Kerr modes with hopping on an infinite chain of period three

The a are boson annihilation operators, with no limit on the numbers n = a†a. H is the sum of h over all shifts of the site numbers by multiples of 3. Enclose the ground-state energy per cell, e₀, for
  (a) h = −8a₁†a₁ − 2a₂†a₂ − 8a₃†a₃ + a₁†²a₁² + a₂†²a₂² + a₃†²a₃² − (a₂†a₁ + 8a₁² + a₃†a₂ + 8a₂² + 6a₄†a₃ + 3a₃² + h.c.)
  (b) h = 4a₁†a₁ + 6a₂†a₂ + 2a₃†a₃ + a₁†²a₁² + a₂†²a₂² + a₃†²a₃² − (6a₂†a₁ + 8a₁² + 2a₃†a₂ + 8a₂² + 3a₄†a₃ + h.c.)
  (c) h = −4a₂†a₂ + a₁†²a₁² + a₂†²a₂² + 3a₃†²a₃² − (2a₂†a₁ + 6a₁² + 3a₃†a₂ + 8a₂² + 3a₄†a₃ + 12a₃² + h.c.)
  (d) h = 6a₁†a₁ + 6a₂†a₂ + a₁†²a₁² + a₂†²a₂² + 2a₃†²a₃² − (2a₂†a₁ + 12a₁² + 2a₃†a₂ + 12a₂² + 2a₄†a₃ + 12a₃² + h.c.)

Bounds are rounded outwards (lower ones down, upper ones up). Percentages come from the rounded numbers as printed.

(a) With |A|² = A†A, put each term that changes the n's into a square:
  (1/6)|2a₁ − 3a₂|² = (2/3)a₁†a₁ + (3/2)a₂†a₂ − (a₂†a₁ + h.c.)
  |a₂ − a₃|² = a₂†a₂ + a₃†a₃ − (a₃†a₂ + h.c.)
  (1/2)|4a₃ − 3a₄|² = 8a₃†a₃ + (9/2)a₄†a₄ − (6a₄†a₃ + h.c.)
  (2/3)|−12 + a₁²|² = 96 + (2/3)a₁†²a₁² − (8a₁² + h.c.)
  (4/5)|−10 + a₂²|² = 80 + (4/5)a₂†²a₂² − (8a₂² + h.c.)
  (3/11)|−11 + a₃²|² = 33 + (3/11)a₃†²a₃² − (3a₃² + h.c.)
Since a†²a² = n(n − 1), what is left, up to shifts, is −209 and a function of each whole number n:
  (1/3)n₁(n₁ − 1) − (79/6)n₁ ≥ −410/3, at n₁ = 20
  (1/5)n₂(n₂ − 1) − (9/2)n₂ ≥ −138/5, at n₂ = 12
  (8/11)n₃(n₃ − 1) − 17n₃ ≥ −108, at n₃ = 12
The squares are nonnegative, so adding all this gives e₀ ≥ −7219/15 ≥ −481.2667.

For an upper bound, take coherent states with α = (4, 3, 3.5) in every cell, which replace each a and a† by its α. Then ⟨h⟩ = −8·16 − 2·9 − 8·12.25 + 256 + 81 + 150.0625 − 2·12 − 16·16 − 2·10.5 − 16·9 − 12·14 − 6·12.25 = −443.4375.

Hence −481.2667 ≤ e₀ ≤ −443.4375, a gap of 8.5% of the trial energy's depth below the vacuum (at 0).

(b) Take
  6|a₁ − a₂|² = 6a₁†a₁ + 6a₂†a₂ − (6a₂†a₁ + h.c.)
  (1/3)|2a₂ − 3a₃|² = (4/3)a₂†a₂ + 3a₃†a₃ − (2a₃†a₂ + h.c.)
  (1/2)|3a₃ − 2a₄|² = (9/2)a₃†a₃ + 2a₄†a₄ − (3a₄†a₃ + h.c.)
  (4/5)|−10 + a₁²|² = 80 + (4/5)a₁†²a₁² − (8a₁² + h.c.)
  (8/9)|−9 + a₂²|² = 72 + (8/9)a₂†²a₂² − (8a₂² + h.c.)
What is left, up to shifts, is −152 and
  (1/5)n₁(n₁ − 1) − 4n₁ ≥ −22, at n₁ = 10
  (1/9)n₂(n₂ − 1) − (4/3)n₂ ≥ −14/3, at n₂ = 6
  n₃(n₃ − 1) − (11/2)n₃ ≥ −21/2, at n₃ = 3
So e₀ ≥ −1135/6 ≥ −189.1667.

For an upper bound, take coherent states with α = (3, 3, 2) in every cell. Then ⟨h⟩ = 4·9 + 6·9 + 2·4 + 81 + 81 + 16 − 12·9 − 16·9 − 4·6 − 16·9 − 6·6 = −180.

Hence −189.1667 ≤ e₀ ≤ −180, a gap of 5.1% of the trial energy's depth below the vacuum (at 0).

(c) Take
  2|a₁ − a₂|² = 2a₁†a₁ + 2a₂†a₂ − (2a₂†a₁ + h.c.)
  (1/2)|2a₂ − 3a₃|² = 2a₂†a₂ + (9/2)a₃†a₃ − (3a₃†a₂ + h.c.)
  (1/4)|4a₃ − 3a₄|² = 4a₃†a₃ + (9/4)a₄†a₄ − (3a₄†a₃ + h.c.)
  (3/4)|−8 + a₁²|² = 48 + (3/4)a₁†²a₁² − (6a₁² + h.c.)
  (2/3)|−12 + a₂²|² = 96 + (2/3)a₂†²a₂² − (8a₂² + h.c.)
  (6/11)|−11 + 2a₃²|² = 66 + (24/11)a₃†²a₃² − (12a₃² + h.c.)
What is left, up to shifts, is −210 and
  (1/4)n₁(n₁ − 1) − (17/4)n₁ ≥ −81/4, at n₁ = 9
  (1/3)n₂(n₂ − 1) − 8n₂ ≥ −52, at n₂ = 12
  (9/11)n₃(n₃ − 1) − (17/2)n₃ ≥ −291/11, at n₃ = 6
So e₀ ≥ −308.7046.

For an upper bound, take coherent states with α = (3, 3.5, 2.5) in every cell. Then ⟨h⟩ = −4·12.25 + 81 + 150.0625 + 3·39.0625 − 4·10.5 − 12·9 − 6·8.75 − 16·12.25 − 6·7.5 − 24·6.25 = −294.25.

Hence −308.7046 ≤ e₀ ≤ −294.25, a gap of 4.9% of the trial energy's depth below the vacuum (at 0).

(d) Take
  2|a₁ − a₂|² = 2a₁†a₁ + 2a₂†a₂ − (2a₂†a₁ + h.c.)
  |2a₂ − a₃|² = 4a₂†a₂ + a₃†a₃ − (2a₃†a₂ + h.c.)
  |a₃ − 2a₄|² = a₃†a₃ + 4a₄†a₄ − (2a₄†a₃ + h.c.)
  |−12 + a₁²|² = 144 + a₁†²a₁² − (12a₁² + h.c.)
  |−12 + a₂²|² = 144 + a₂†²a₂² − (12a₂² + h.c.)
  (12/7)|−7 + a₃²|² = 84 + (12/7)a₃†²a₃² − (12a₃² + h.c.)
What is left, up to shifts, is −372 and
  nothing on site 1
  nothing on site 2
  (2/7)n₃(n₃ − 1) − 2n₃ ≥ −32/7, at n₃ = 4
So e₀ ≥ −2636/7 ≥ −376.5715.

For an upper bound, take coherent states with α = (3.2, 3.2, 2.6) in every cell. Then ⟨h⟩ = 6·10.24 + 6·10.24 + 104.8576 + 104.8576 + 2·45.6976 − 4·10.24 − 24·10.24 − 4·8.32 − 24·10.24 − 4·8.32 − 24·6.76 = −337.2896.

Hence −376.5715 ≤ e₀ ≤ −337.2896, a gap of 12% of the trial energy's depth below the vacuum (at 0).